Stark shift of nitrobenzene at 1 kV/cm

Treat nitrobenzene (SMILES O=[N+]([O-])c1ccccc1), with the dihedral O–N–C–C near 0°, as a rigid rotor with principal axes a, b and c, ignoring nuclear spin and any torsion or inversion (whose tunnelling can average away a component of a real dipole). Its calculated dipole (B3LYP/def2-SVPD) is 4.77 D along the a axis. With no angular momentum about the field, a state is a function of the field's direction n = (x, y, z) in the frame (a, b, c). In GHz, with its rounded rotational constants, a coupling of 0.5034 per D·kV/cm and L = −i n×∇ on the unit sphere,

H = 3.97 L_x² + 1.28 L_y² + 0.968 L_z² − 2.4x.

Bound its lowest eigenvalue E, and how well 1 kV/cm orients the dipole. All claims are about this model, not about experiment.

Bounds, including derived ones and any figure marked "at least", are rounded outwards (lower ones down, upper ones up). Gaps and percentages come from the printed bounds.

The field term alone gives E ≥ −2.4. To use the kinetic energy, take Barta's bound E ≥ min Hψ/ψ with ψ = exp(k·n). The linear part of this local energy is (2.248k_x − 2.4)x, when k_y = k_z = 0, and the rest is −3.97(n×k)_x² − 1.28(n×k)_y² − 0.968(n×k)_z². Cancelling the linear part, with k ≈ (1.07, 0, 0), proves E ≥ −1.459. The better choice k = (0.73, 0, 0) has

Hψ/ψ ≈ −0.759x − 0.5158y² − 0.6821z².

Add 0.683(x² + y² + z² − 1), which is zero, and complete the squares:

0.683(x − 0.5556)² + 0.1672y² + 0.000888z² − 0.8938.

Done in exact fractions, this gives E ≥ −0.894.

From above, k = (0.9, 0, 0) has |⟨n⟩| = coth 2|k| − 1/(2|k|) = 0.500627, with |k| = 0.900000, and energy (0.500627/0.900000)(1.124·0.9² − 2.4·0.9). Hence E ≤ −0.6950.

For a convergent ladder, keep the spherical harmonics up to J, and within the rest replace the field term by its minimum, −2.4. That lowers H and leaves only shell J + 1 coupled; higher shells lie above 0.968(J + 2)(J + 3) − 2.4. At J = 0 the coupled levels solve E = −2.4²/[3(−0.152 − E)], the rest of shell 1 lies at 2.538 and 2.850, and the bound is the least of all these.

J | lower | Ritz (upper) | gap/|E| | time
0 | −1.5 | 0 | 214% | 8 ms
1 | −0.721 | −0.660 | 8.7% | 6 ms
2 | −0.70106 | −0.70032 | 0.11% | 5 ms
3 | −0.7009329 | −0.7009297 | 0.00046% | 7 ms
4 | −0.70093252 | −0.70093250 | 2.9×10⁻⁶% | 6 ms

So the exponentials miss E by 28% from below and 0.85% from above, and the ladder passes them at J = 1 and J = 2. Second-order perturbation theory, −(2.4²/2.248)/3 = −0.854, is too low by at least 0.15. Harmonic libration about the field, with quanta 2.156 and 2.479, gives half their sum less 2.4, or −0.0825, too high by at least 0.61.

E is concave in the field, and its slope against the relative field is −2.4⟨cos⟩, for the angle between dipole and field. At 0.99 and 1.01 kV/cm it is at least −0.689005 and −0.712923, against at most −0.700932 midway. So (−0.689005 + 0.700932)/0.01 ≤ 2.4⟨cos⟩ ≤ (−0.700932 + 0.712923)/0.01, and for nitrobenzene ⟨cos⟩ lies in [0.4969, 0.4997]. The next eigenvalue of this H, 2.248 above E without a field, lies in [2.600871, 2.600872] by the last row's matrices, which is 3.30180 to 3.30181 above it.

Gaps and ratios use the printed bounds unless stated. Intermediate decimals and uncertified values are each rounded from full precision, but the libration estimate uses the printed ones. The comparisons with E use the table's best bounds, which are tighter than the worked exponentials'.